Extended Bose–Hubbard model on the two-leg ladder at filling 1

Each site of the infinite two-leg ladder holds any number of bosons, n = b†b. A site has 2 leg bonds and 1 rung bond.
H = −Σ_leg K_ij − 2 Σ_rung K_ij + Σ_leg n_i n_j + 2 Σ_rung n_i n_j + Σ u_i, with K_ij = b_i†b_j + h.c. and u = 3n(n − 1).
Bound e, the lowest energy per site at mean density ⟨n⟩ = 1.

Bounds and percentage ranges are rounded outwards (lower ends down, upper ends up). Gaps and other percentages come from the printed numbers.

Anderson's bound writes H as a sum of overlapping cluster Hamiltonians h, each at least its lowest level. A chemical potential handles the density: replacing u by v = u − n shifts e by −1. Each h conserves N = Σ n, so small N can be diagonalized (levels at or near the minimum are rounded down, to certified floors). For the tail of large N, h is bounded by a sum of one-site floors, since ±K_ij ≤ n_i + n_j, and n_i n_j ≥ 0.
A leg bond has h = −K₁₂ + n₁n₂ + ¼(v₁ + v₂). On |1, 1⟩, |2, 0⟩ (symmetrized) it is [1/2, −2; −2, 1]. For N = 0…4 the lowest levels are 0, −1.25, −1.2656, −0.041, 2.425. For whole n the floor is 0.75n² − 2n ≥ 2n − 5.25 on each end, so h ≥ 2N − 10.5, which is at least −0.5 from N = 5 on.
A rung bond has 2 times the h of a leg bond.
So e ≥ 1 − 1.2656 + 1/2 × (−2.5312) ≥ −1.532.

For the star of bonds around a site, let h be 0.69u − 2.53n at the centre, plus the mean of 0.11u − 0.53n − K + n n_centre over its 2 leg neighbours, plus 0.2u − 0.76n − K + n n_centre for its rung neighbour. For N = 0…7 the lowest levels are 0, −3.127, −4.107, −4.424, −4.4798, −4.345, −4.04, −3.579, and none is below −2.968 from there to N = 18. For whole n the floor is 2.07n² − 6.6n ≥ n − 6.92 on the centre, 0.165n² − 0.93n ≥ n − 5.64 on each of 2 tips and 0.6n² − 2.36n ≥ n − 4.68 on one tip, so h ≥ N − 22.88, which is at least −3.88 from N = 19 on. The stars add up to H with u replaced by u − 3.82n, so e ≥ 3.82 − 4.4798 ≥ −0.660.

Trial states bound e from above. The best Gutzwiller product of one-site states that was found has probabilities P(0), P(1), … ≈ 0.228, 0.563, 0.190, 0.018, 0.001, <0.001, … with |⟨b⟩| = 0.93. From its unrounded amplitudes, on-site energy 1.484, neighbours' interaction 2 and hopping −3.451 give e ≤ 0.033. Products of clusters of 2 sites, holding all the rung bonds, give −0.194. Matrix-product states of bond dimension 2, 4, 8 and 12 give −0.279, −0.368, −0.387 and −0.389.

In the table, a cluster's bonds first have equal weights within a class, each with its share of its ends. Then each u, n, K_ij and n_i n_j gets its own weight. The chemical potential is optimized for every entry. Sectors up to the listed N are certified one by one, on symmetric states, which hold the lowest level by Perron–Frobenius. A double star is a bond and every bond that touches it. 'With all neighbours' adds every adjacent site, and all bonds among them. An asterisk means that the tail's floor is reached, so a higher N could do better. Gaps from the reweighted bounds to −0.389 are relative to T = 3.56, the size of the hopping energy in the matrix-product state.
clusters | sites | N ≤ | states in the largest sector | e ≥ (equal) | e ≥ (reweighted) | gap | seconds
bonds | 2, 2 | 24 | 13 | −1.532 | −1.532 | 32% | 0.1
stars | 4 | 21 | 1078 | −0.706 | −0.660 | 7.6% | 1
4-rings | 4 | 13 | 140 | −0.734 | −0.734 | 9.7% | 0.1
double stars | 6, 6 | 23 | 49140 | −0.604 | −0.533* | 4.0% | 26
two 4-rings on one bond | 6 | 23 | 24752 | −0.565 | −0.517 | 3.6% | 7
bonds with all neighbours | 6, 6 | 23 | 49140 | −0.570 | −0.517* | 3.6% | 35

For the bonds with all neighbours, leaving the weights of n, of u or of the bonds unoptimized gives −0.521, −0.553 or −0.562. With all weights free, also making equivalent sites agree on every P(n) up to n = 4 gives −0.516. Thus −0.516 ≤ e ≤ −0.389, and the Gutzwiller bound is too high by 11% to 16% of T.

With the hopping scaled by s, using reweighted stars:
s | e ≥ | Gutzwiller e ≤ | its largest |⟨b⟩|
1/4 | 1.773 | 2.000 | 0
1/2 | 1.105 | 1.598 | 0.80
3/4 | 0.253 | 0.867 | 0.89
5/4 | −1.602 | −0.849 | 0.95
3/2 | −2.559 | −1.761 | 0.96
2 | −4.499 | −3.634 | 0.97
As e is concave in s, the true hopping energy at s = 1 is at least (−4.499 + 0.389)/1 = −4.11 and at most (−0.389 − 1.105)/0.5 = −2.988.